The order of the low levels of BeLiH⁶⁺ (isosceles triangle with apex angle 90°, R = 1 bohr)

Two electrons move in the continuum around fixed nuclei: Be and Li are each a distance R from H, at an angle of 90°, where R = 1. In atomic units Ĥ = h₁ + h₂ + 1/r₁₂, with h = −∇²/2 − 4/r_Be − 1/r_H − 3/r_Li. Energies omit the nuclear repulsion, 3/1 + 4/1 + 12/1.4142 ≈ 15.485. The point group is Cs, with Be at (0.63, 0, 0), H at (−0.17, −0.60, 0) and Li at (−0.78, 0.20, 0). Levels are numbered 1¹A′, 2¹A′, … in each sector. How much of their order can be proved?

Bounds are rounded outwards (lower ones down, upper ones up). Gaps come from the printed numbers.

The states of h below −2.85 are counted by the eigenvalues above 1 of its Birman–Schwinger kernel. Expanding that in 1518 Sturmians, with a bound on the rest, shows that eigenvalue number 12 is at most 0.967, so there are only 11: 8×a′ + 3×a″. Gaussian orbitals |i⟩ approximate those, and 9×a′ + 4×a″ more allow for correlation. Bounds on their residuals prove h ≥ Σ eᵢ|i⟩⟨i| − 2.85(1 − P), where P projects on all 24. These are the main ones used below, with their radius about the centre of charge, their mean inverse distance from each kind of centre (which shows where they sit) and their e:

orbital | √⟨r²⟩ | ⟨1/r_Be⟩ | ⟨1/r_H⟩ | ⟨1/r_Li⟩ | e
1a′ | 0.727 | 3.92 | 1.05 | 0.75 | −11.192
2a′ | 0.891 | 0.89 | 1.12 | 2.90 | −8.407
3a′ | 1.01 | 1.12 | 1.76 | 1.09 | −5.482
1a″ | 1.14 | 1.06 | 0.92 | 0.83 | −4.893
4a′ | 1.1 | 1.20 | 0.84 | 1.14 | −4.627
5a′ | 1.6 | 1.08 | 0.68 | 0.57 | −4.089

Without repulsion a configuration has its bare energy, the sum of its e. A state with an electron outside P is only known to lie above −11.192 − 2.85 = −14.042, a ceiling on every bound from these orbitals. Bazley's projection restores part of the repulsion: by Cauchy–Schwarz, 1/r₁₂ is at least the operator that is (Q r₁₂ Q)⁻¹ on a set Q of configurations and 0 elsewhere, so that replacement lowers every level. Here Q holds all 576 products, and the true Ĥ in the same space gives upper bounds (12 s). Each gap is relative to the level's distance below the one-electron ion at −11.186.

level | leading configuration (uncertified) | its bare energy | lower | upper | gap
1¹A′ | (1a′)² 94% | −11.192 − 11.192 = −22.384 | −20.340 | −20.137 | 2.3%
1³A′ | 1a′ 2a′ over 99% | −11.192 − 8.407 = −19.599 | −18.832 | −18.819 | 0.17%
2¹A′ | 1a′ 2a′ 93% | −11.192 − 8.407 = −19.599 | −18.692 | −18.635 | 0.77%
2³A′ | 1a′ 3a′ 98% | −11.192 − 5.482 = −16.674 | −15.762 | −15.736 | 0.57%
3¹A′ | 1a′ 3a′ 95% | −11.192 − 5.482 = −16.674 | −15.646 | −15.587 | 1.3%
4¹A′ | (2a′)² 95% | −8.407 − 8.407 = −16.814 | −15.244 | −15.123 | 3.1%
1³A″ | 1a′ 1a″ 97% | −11.192 − 4.893 = −16.085 | −15.192 | −15.166 | 0.65%
1¹A″ | 1a′ 1a″ 95% | −11.192 − 4.893 = −16.085 | −15.116 | −15.070 | 1.2%
3³A′ | 1a′ 4a′ 97% | −11.192 − 4.627 = −15.819 | −14.896 | −14.858 | 1.0%
5¹A′ | 1a′ 4a′ 94% | −11.192 − 4.627 = −15.819 | −14.755 | −14.655 | 2.9%
4³A′ | 1a′ 5a′ 93% | −11.192 − 4.089 = −15.281 | −14.487 | −14.456 | 0.95%

The same calculation puts every other level at −14.413 or above, so exactly 6·1 + 5·3 = 21 states lie lower, counting each level's spin and spatial degeneracy. The proved order is 1¹A′ < 1³A′ < 2¹A′ < 2³A′ < 3¹A′ < {4¹A′, 1³A″} < 1¹A″ < 3³A′ < 5¹A′ < 4³A′, with overlapping enclosures in braces. Repulsion puts 3¹A′ below 4¹A′, although 1a′ 3a′ starts 0.140 above (2a′)².

Separate Temple–Lehmann bounds with correlated Gaussians narrow 1¹A′ to [−20.149642, −20.149456], 1³A′ to [−18.820306, −18.820204] and 1³A″ to [−15.17406, −15.17246].

Where one configuration makes up at least half of both a triplet and a singlet of the same symmetry, the best of these enclosures test Hund's rule. The means are those of the pure configuration in each spin:

configuration | levels | ⟨r₁₂⟩ | ⟨1/r₁₂⟩ | singlet − triplet | lower level
1a′ 2a′ | 1³A′, 2¹A′ | 1.40, 1.33 | 0.783, 0.931 | [0.128204, 0.185306] | triplet
1a′ 3a′ | 2³A′, 3¹A′ | 1.22, 1.14 | 0.961, 1.16 | [0.090, 0.175] | triplet
1a′ 1a″ | 1³A″, 1¹A″ | 1.23, 1.16 | 0.959, 1.11 | [0.05646, 0.10406] | triplet
1a′ 4a′ | 3³A′, 5¹A′ | 1.23, 1.15 | 0.991, 1.22 | [0.103, 0.241] | triplet